The saturation field of the Hubbard model on the anisotropic triangular lattice

Spin-½ electrons move on an infinite two-dimensional lattice. The bond vectors, in the lattice basis, are of two types:
  α (sides): (1,0), (0,1), with t = 1
  β (one diagonal): (1,1), with t = 0.5
Each site has six bonds.

  H = −Σ_bonds t T_ij + Σ_sites U d_i,

with T_ij = Σ_σ (c†_iσ c_jσ + h.c.), n_i = n_i↑ + n_i↓ and d_i = n_i↑ n_i↓. Here U = 6. There is n = 1 electron per site. A field adds −ω times the total Sᶻ. What is the least ω = ω_c at which the state with all spins up is a ground state?

Bounds are rounded outwards (lower ones down, upper ones up), and Lanczos's values of Δ up. Percentages come from the printed bounds.

A lower bound on ω_c. The polarized state cannot hop, and is an eigenstate of H with energy 0 per site. If one flipped spin changes H by Δ, a dilute gas of them wins for ω < −Δ. Apply S⁻_i, summed over the cells R with phase exp(ik·R) at k = (π, π). Lanczos's recursion from this state has the diagonal elements 0, 6, 6, 6, 6 and squared couplings 16, 20, 15.2, 1636/95. Two vectors give Δ = 3 − √(9 + 16) ≤ −2.0000, and further ones −2.5671, −2.7279 and −2.7876.
A larger basis has every configuration, up to translation, that H reaches in a few steps from a flip within one site. With 127 of them, the lowest Δ is about 0.000 at k = (0, 0), −0.831 at (0, π/2), −1.656 at (0, π), −2.107 at (2π/3, −2π/3), −2.479 at (2π/3, 2π/3), −2.320 at (π, π/2) and −2.822 at (π, π). At k = (π, π) the proved bounds are:
steps | configurations | ω_c is at least
1 | 7 | 2.2109
2 | 19 | 2.6509
3 | 37 | 2.7682
4 | 61 | 2.8047
6 | 127 | 2.8215
9 | 271 | 2.8240
12 | 469 | 2.8241
The flip can also fall apart. A hole at k = (π, π) changes H by at most −3.0000, and a distant down electron at k = (0, 0) by at most 1.0000, so ω_c ≥ 2, which is no better.

An upper bound. Spread the terms of one cell of H − ωSᶻ − μ Σ n_i over equivalent places in a cluster operator h, or in several (I, II, …). The whole is then a positive sum of symmetric copies of these, so if all spins up is lowest in each, it is an exact ground state. The table has the least ω for which this was proved, with each type of term's total shared equally and with the shares optimized. In equal sharing, each of several clusters counts once for every symmetric copy that it has per cell. Sites are named by position, so 10 is the site at (1,0).
row | sites | bonds | equal weights | optimized | excess over 2.8241 | seconds
(a) | 00 01; 00 11 | 1α; 1β | 9.370 | 7.441 | 163% | <0.1
(b) | 00 01 11 | 2α 1β | 5.527 | 4.753 | 68% | <0.1
(c) | 00 01 10 11 | 4α 1β | 4.514 | 4.383 | 55% | <0.1
(d) | 00 01 02 11 12 | 5α 2β | 4.881 | 4.082 | 45% | 0.2
(e) | 00 01 02 10 11 12 | 7α 2β | 4.472 | 3.900 | 38% | 0.6
(f) | 00 01 10 11 12 21 | 6α 3β | 5.399 | 3.846 | 36% | 0.6
(g) | 00 01 10 11 12 21 22 | 8α 4β | 4.730 | 3.731 | 32% | 3

Row (a), with sites numbered from 1 as listed, has bonds α 12 in I and β 12 in II. At ω = 7.45 and μ = 1.412, take
  h on I = −2 T_12 + 4.8(d_1 + d_2)/2 − 1.068(n_1 + n_2)/2 − 5.959(Sᶻ_1 + Sᶻ_2)/2.
  h on II = −0.5 T_12 + 1.2(d_1 + d_2)/2 − 0.344(n_1 + n_2)/2 − 1.491(Sᶻ_1 + Sᶻ_2)/2.
All spins up has −4.0475 and −1.0895. With Sᶻ lower by ½, 1, 3/2, … the lowest levels exceed that by about 0.02, 0.003, 3.00, 5.96 on I; 0.04, 0.001, 0.79, 1.49 on II. So ω_c ≤ 7.45. The table's 7.441 has a separate certificate, not shown, with less rounded coefficients.

Row (b) has bonds α 12 23, β 13. At ω = 4.76 and μ = 3.009, take
  h = −2(T_12 + T_23)/2 − 0.5 T_13 + 1.805(d_1 + d_3)/2 + 4.195 d_2 − 0.636(n_1 + n_3)/2 − 2.373 n_2 − 2.456(Sᶻ_1 + Sᶻ_3)/2 − 2.304 Sᶻ_2.
All spins up has −5.389. The levels exceed that by about 0.02, 0.003, 0.19, 1.12, 3.29, 4.76. So ω_c ≤ 4.76. The table's 4.753 has a separate certificate.

Row (e) has bonds α 12 14 23 25 36 45 56, β 15 26. At ω = 3.91 and μ = 2.668, take
  h = −0.646(T_12 + T_56)/2 − 0.227(T_14 + T_36)/2 − 0.538(T_23 + T_45)/2 − 0.589 T_25 − 0.5(T_15 + T_26)/2 + 1.042(d_1 + d_6)/2 + 4.205(d_2 + d_5)/2 + 0.753(d_3 + d_4)/2 − 0.269(n_1 + n_6)/2 − 1.823(n_2 + n_5)/2 − 0.576(n_3 + n_4)/2 − 0.885(Sᶻ_1 + Sᶻ_6)/2 − 2.299(Sᶻ_2 + Sᶻ_5)/2 − 0.726(Sᶻ_3 + Sᶻ_4)/2.
All spins up has −4.623. The levels exceed that by about 0.01, 0.002, 0.07, 0.14, 0.34, 0.51, 0.79, 0.94, 1.46, 1.95, 3.28, 3.91. So ω_c ≤ 3.91. The table's 3.900 has a separate certificate.

Row (f) has bonds α 12 13 24 34 45 46, β 14 25 36. At ω = 3.85 and μ = 2.462, take
  h = −0.169(T_12 + T_13)/2 − 1.017(T_24 + T_34)/2 − 0.814(T_45 + T_46)/2 − 0.102 T_14 − 0.398(T_25 + T_36)/2 − 0.008 d_1 + 1.626(d_2 + d_3)/2 + 3.5 d_4 + 0.882(d_5 + d_6)/2 + 0.024 n_1 − 0.581(n_2 + n_3)/2 − 1.688 n_4 − 0.217(n_5 + n_6)/2 − 0.175 Sᶻ_1 − 1.162(Sᶻ_2 + Sᶻ_3)/2 − 1.716 Sᶻ_4 − 0.797(Sᶻ_5 + Sᶻ_6)/2.
All spins up has −4.387. The levels exceed that by about 0.006, 0.0006, 0.007, 0.12, 0.20, 0.31, 0.44, 0.85, 1.16, 1.47, 3.25, 3.85. So ω_c ≤ 3.85. The table's 3.846 has a separate certificate.

Row (g) is best, and equal weights reach only 4.472. Result: 2.8241 ≤ ω_c ≤ 3.731. So no larger complex can lie more than 0.9069 per flip below the best of the trial states. The upper bound comes from row (g), by a separate certificate that is not shown.